Temple and Lehmann bounds for the field of a Gaussian charge in the s wave

In the continuum in three dimensions, H = −½∇² + V(r) in atomic units, with V(r) = −erf(r)/r. Bound the lowest level E with ℓ = 0, using N-term polynomials in r times r e^(−0.6r) or in r² times r e^(−0.125r²) as reduced radial functions. Errors are relative to the binding energy.

Bounds are rounded outwards (lower ones down, upper ones up), and Temple's parameter ρ is rounded down. Errors and the gap come from the printed numbers.

Temple's bound, E ≥ ⟨H⟩ − σ²/(ρ − ⟨H⟩) with σ² = ⟨H²⟩ − ⟨H⟩², follows from (H − E)(H − ρ) ≥ 0. It needs a ρ above ⟨H⟩ and no higher than the rest of this sector's spectrum. Interval arithmetic shows V ≥ −1/r. That Coulomb potential, a constant plus ½[−b/r] with b = 2, adds ½[−b²/(2n + 2)²] to that constant for n nodes. It therefore has its second level at ½[−(2/4)²] ≈ −0.1250, so take ρ = −0.125. For reference, node counting gives −0.3311408 < E < −0.3311407. The tables give the N-term Ritz upper bound, that state's variance and Temple bound, and Lehmann's lower bound. Brackets give errors from the middle of the node count's interval.

For u = r e^(−0.6r), Hu/u = 0.6/r − 0.18 − erf(r)/r. ⟨1/r⟩ = 3/5 = 0.6 and ⟨erf(r)/r⟩ ≈ 0.5016077, so ⟨H⟩ ≈ −0.3216077. The square is 0.36/r² − 0.216/r + 0.0324 + erf²(r)/r² − 1.2 erf(r)/r² + 0.36 erf(r)/r, so ⟨H²⟩ ≈ 0.2592000 − 0.1296000 + 0.0324000 + 0.3104857 − 0.4905833 + 0.1805788 ≈ 0.1624812 and σ² ≈ 0.059050. Temple subtracts 0.059050/0.19661 ≈ 0.3003.
With u normalized and ru added, the matrices of 1, H and H² are S ≈ [[1, 2.5], [2.5, 8.33333]], H ≈ [[−0.321608, −0.793868], [−0.793868, −1.95588]] and G ≈ [[0.162481, 0.160413], [0.160413, 0.798219]]. From the unrounded entries, Ritz's equation is λ² + 0.319971λ − 0.000575709 ≈ 0. Lehmann's bound, the best Temple bound in the span, is the root below ρ of det(G − ρH − λ(H − ρS)), here λ² − 3.11236λ − 1.23079 ≈ 0.
N | Ritz | its σ² | its Temple bound | Lehmann
1 | −0.3216 (2.9%) | 0.0590 | −0.622 (88%) | −0.622 (88%)
2 | −0.3217 (2.9%) | 0.0665 | −0.660 (99%) | −0.355 (7.2%)
3 | −0.3268 (1.3%) | 0.0263 | −0.458 (38%) | −0.349 (5.4%)
4 | −0.3298 (0.40%) | 0.00639 | −0.362 (9.3%) | −0.3360 (1.5%)
6 | −0.331075 (0.020%) | 0.000459 | −0.3334 (0.68%) | −0.3328 (0.50%)
8 | −0.331118 (0.0069%) | 0.00113 | −0.3367 (1.7%) | −0.3324 (0.38%)
At N = 8 (1.4 s), the Ritz state's innermost 1% of probability carries 91% of σ², and its outermost 1% carries under 1%. The node count's ρ = −0.102 would take Lehmann's bound to −0.33189 (0.23%).

For u = r e^(−0.125r²), Hu/u = 0.375 − 0.03125r² − erf(r)/r. ⟨r²⟩ = 6 and ⟨erf(r)/r⟩ ≈ 0.5046265, so ⟨H⟩ ≈ −0.3171265. The square is 0.140625 − 0.0234375r² + 0.0009765625r⁴ + erf²(r)/r² − 0.75 erf(r)/r + 0.0625r erf(r), so ⟨H²⟩ ≈ 0.1406250 − 0.1406250 + 0.0585938 + 0.2951672 − 0.3784699 + 0.1387723 ≈ 0.1140634 and σ² ≈ 0.0134942. Temple subtracts 0.0134942/0.192127 ≈ 0.07024.
Adding r²u gives S ≈ [[1, 6], [6, 60]], H ≈ [[−0.317127, −1.84536], [−1.84536, −9.75507]] and G ≈ [[0.114063, 0.676428], [0.676428, 4.78923]]. From the unrounded entries, Ritz's equation is λ² + 0.276599λ − 0.0129895 ≈ 0. Lehmann's is λ² + 0.160249λ − 0.0873744 ≈ 0.
N | Ritz | its σ² | its Temple bound | Lehmann
1 | −0.317 (4.3%) | 0.0135 | −0.388 (17%) | −0.388 (17%)
2 | −0.317 (4.3%) | 0.0133 | −0.387 (17%) | −0.387 (17%)
3 | −0.3287 (0.74%) | 0.00468 | −0.352 (6.3%) | −0.349 (5.4%)
4 | −0.3292 (0.59%) | 0.00378 | −0.348 (5.1%) | −0.346 (4.5%)
6 | −0.33073 (0.12%) | 0.00122 | −0.3367 (1.7%) | −0.3360 (1.5%)
8 | −0.33103 (0.033%) | 0.000425 | −0.3331 (0.59%) | −0.3329 (0.53%)
At N = 8 (1.4 s), the Ritz state's innermost 1% of probability carries 14% of σ², and its outermost 1% carries 9%.

With ρ = −0.125, the tables give at best −0.3324 ≤ E ≤ −0.331118, a gap of 0.39%.